Casimir bounds for a Heisenberg magnet in a field on the infinite Lieb lattice

Site i has spin sᵢ and spin vector Sᵢ (ħ = 1), for which its name also stands. Letters name the sites of a cell, subscripts give the cell's coordinates, and H is the sum of h over all translations. Enclose the ground-state energy per cell, e₀, for
  (a) h = 2a₀₀·b₀₀ + 2a₀₀·c₀₀ + a₁₀·b₀₀ + a₀₁·c₀₀ − 3(a₀₀ᶻ + b₀₀ᶻ + c₀₀ᶻ), with all spins 1/2
  (b) h = a₀₀·b₀₀ + a₀₀·c₀₀ + 2a₁₀·b₀₀ + 2a₀₁·c₀₀ − 2(a₀₀ᶻ + b₀₀ᶻ + c₀₀ᶻ), with all spins 1
  (c) h = −a₀₀·b₀₀ − a₀₀·c₀₀ + 3a₁₀·b₀₀ + 3a₀₁·c₀₀ − 2(a₀₀ᶻ + b₀₀ᶻ + c₀₀ᶻ), with all spins 1/2

Bounds are rounded outwards (lower ones down, upper ones up). Percentages come from the rounded numbers as printed.

(a) Giving each term its own lowest eigenvalue, e₀ ≥ −9. Larger blocks can do better, and the addition of angular momenta solves some of them. Translates of a term count as the same term.

If the spins of two groups of sites add up to p ≥ q, the scalar product of their spin vectors is at least −q(p + 1). Two groups of sites whose spins add up to p and q have, at total spin S, a scalar product of at least [S(S+1) − p(p+1) − q(q+1)]/2. When a block's field μ equals one of its allowed values of S, S(S+1)/2 − μS is least there. Allowing single bonds to take shares of the field, write h as the sum of the left sides in
  2(−b₀₀ᶻ) ≥ −1
  −c₀₀ᶻ ≥ −1/2
  a₀₁·c₀₀ − (c₀₀ + a₀₁)ᶻ ≥ (2 − 2·(3/4))/2 − 1 = −3/4
  a₁₀·b₀₀ − (b₀₀ + a₁₀)ᶻ ≥ −3/4
  2a₀₀·b₀₀ ≥ −2·(1/2)·(3/2) = −3/2
  a₀₀·c₀₀ ≥ −(1/2)·(3/2) = −3/4
  a₀₀·c₀₀ − (a₀₀ + c₀₀)ᶻ ≥ −3/4
The shared terms add up: −2 − 1 = −3 for b₀₀ᶻ; −1 − 1 − 1 = −3 for c₀₀ᶻ, a₀₀ᶻ; 1 + 1 = 2 for a₀₀·c₀₀. So e₀ ≥ −6.

Allowing stars (a site with some of its neighbours), write h as the sum of the left sides in
  (1/2)[a₀₁·(c₀₀ + b₀₁) − (3/2)(c₀₀ + a₀₁ + b₀₁)ᶻ] ≥ (1/2)[(15/4 − 3/4 − 2)/2 − 9/4] = −7/8
  (1/2)[a₁₀·(b₀₀ + c₁₀) − (3/2)(b₀₀ + a₁₀ + c₁₀)ᶻ] ≥ −7/8
  a₀₀·(b₀₀ + c₀₀) − (3/2)(a₀₀ + b₀₀ + c₀₀)ᶻ ≥ (15/4 − 3/4 − 2)/2 − 9/4 = −7/4
  (1/2)a₁₁·(c₁₀ + b₀₁ + b₁₁ + c₁₁) ≥ −(1/2)·(1/2)·3 = −3/4
Here 1/2 + 1/2 = 1 for a₀₁·c₀₀, a₁₀·b₀₀; 1/2 + 1 + 1/2 = 2 for a₀₀·b₀₀, a₀₀·c₀₀; −(1/2)·(3/2) − (1/2)·(3/2) − 1·(3/2) = −3 for a₀₀ᶻ, c₀₀ᶻ, b₀₀ᶻ. So e₀ ≥ −17/4 = −4.25.

For an upper bound, take the state, repeated in every cell, with
  b₀₀ + c₀₀ (spin 1) and a₀₀ coupled to spin 1/2 up, with scalar product −1 and ⟨a₀₀ᶻ⟩ = −1/6, ⟨b₀₀ᶻ⟩ = ⟨c₀₀ᶻ⟩ = 1/3
In a group of sites at its largest spin p, Sᵢ acts as sᵢ/p times the group's spin, and an inner bond gives sᵢsⱼ. The moments follow from a rule: if spins p and q are coupled to total spin S with Sᶻ = S, the first has the mean z component [S(S+1) + p(p+1) − q(q+1)]/(2S + 2). A bond between separate factors of the state gives ⟨Sᵢᶻ⟩⟨Sⱼᶻ⟩. This gives ⟨h⟩ = 2·(−1/2) + 2·(−1/2) + (1/3)·(−1/6) + (1/3)·(−1/6) − 3·(1/2) = −65/18 ≤ −3.6111.

Hence −4.25 ≤ e₀ ≤ −3.6111, a gap of 18% of the trial energy's depth below the spectrum's mean (at 0).

(b) Term by term, e₀ ≥ −18.

Allowing single bonds to take shares of the field, write h as the sum of the left sides in
  2(−b₀₀ᶻ) ≥ −2
  2[a₀₁·c₀₀ − (c₀₀ + a₀₁)ᶻ] ≥ 2[(2 − 2·2)/2 − 1] = −4
  2a₁₀·b₀₀ ≥ −2·1·2 = −4
  a₀₀·b₀₀ ≥ −1·2 = −2
  a₀₀·c₀₀ ≥ −2
So e₀ ≥ −14.

Allowing stars, write h as the sum of the left sides in
  a₁₁·(c₁₀ + b₀₁) − 2(c₁₀ + b₀₁ + a₁₁)ᶻ ≥ (6 − 2 − 6)/2 − 4 = −5
  a₁₁·(c₁₀ + b₀₁ + b₁₁ + c₁₁) ≥ −1·5 = −5
Here 1 + 1 = 2 for a₀₁·c₀₀, a₁₀·b₀₀; −1·2 = −2 for a₀₀ᶻ, c₀₀ᶻ, b₀₀ᶻ. So e₀ ≥ −10.

For an upper bound, take the state, repeated in every cell, with
  c₁₀ + b₀₁ (spin 2) and a₁₁ coupled to spin 1 up, with scalar product −3 and ⟨c₁₀ᶻ⟩ = ⟨b₀₁ᶻ⟩ = 3/4, ⟨a₁₁ᶻ⟩ = −1/2
This gives ⟨h⟩ = (−1/2)·(3/4) + (−1/2)·(3/4) + 2·(−3/2) + 2·(−3/2) − 2 = −35/4 = −8.75.

Hence −10 ≤ e₀ ≤ −8.75, a gap of 14% of the trial energy's depth below the spectrum's mean (at 0).

(c) Term by term, e₀ ≥ −8.

Allowing single bonds to take shares of the field, write h as the sum of the left sides in
  −a₀₀·b₀₀ ≥ −1/4
  −a₀₀·c₀₀ ≥ −1/4
  2(−c₀₀ᶻ) ≥ −1
  3a₀₁·c₀₀ ≥ −3·(1/2)·(3/2) = −9/4
  a₁₀·b₀₀ ≥ −(1/2)·(3/2) = −3/4
  2[a₁₀·b₀₀ − (b₀₀ + a₁₀)ᶻ] ≥ 2[(2 − 2·(3/4))/2 − 1] = −3/2
Here 1 + 2 = 3 for a₁₀·b₀₀. So e₀ ≥ −6.

Allowing stars, write h as the sum of the left sides in
  −a₀₀·b₀₀ ≥ −1/4
  −a₀₀·c₀₀ ≥ −1/4
  (5/3)a₁₁·(c₁₀ + b₀₁) ≥ −(5/3)·(1/2)·2 = −5/3
  (4/3)[a₁₁·(c₁₀ + b₀₁) − (3/2)(c₁₀ + b₀₁ + a₁₁)ᶻ] ≥ (4/3)[(15/4 − 3/4 − 2)/2 − 9/4] = −7/3
Here 5/3 + 4/3 = 3 for a₀₁·c₀₀, a₁₀·b₀₀; −(4/3)·(3/2) = −2 for a₀₀ᶻ, c₀₀ᶻ, b₀₀ᶻ. So e₀ ≥ −9/2 = −4.5.

For an upper bound, take the state, repeated in every cell, with
  c₁₀ + b₀₁ (spin 1) and a₁₁ coupled to spin 1/2 up, with scalar product −1 and ⟨c₁₀ᶻ⟩ = ⟨b₀₁ᶻ⟩ = 1/3, ⟨a₁₁ᶻ⟩ = −1/6
This gives ⟨h⟩ = −(−1/6)·(1/3) − (−1/6)·(1/3) + 3·(−1/2) + 3·(−1/2) − 2·(1/2) = −35/9 ≤ −3.8888.

Hence −4.5 ≤ e₀ ≤ −3.8888, a gap of 16% of the trial energy's depth below the spectrum's mean (at 0).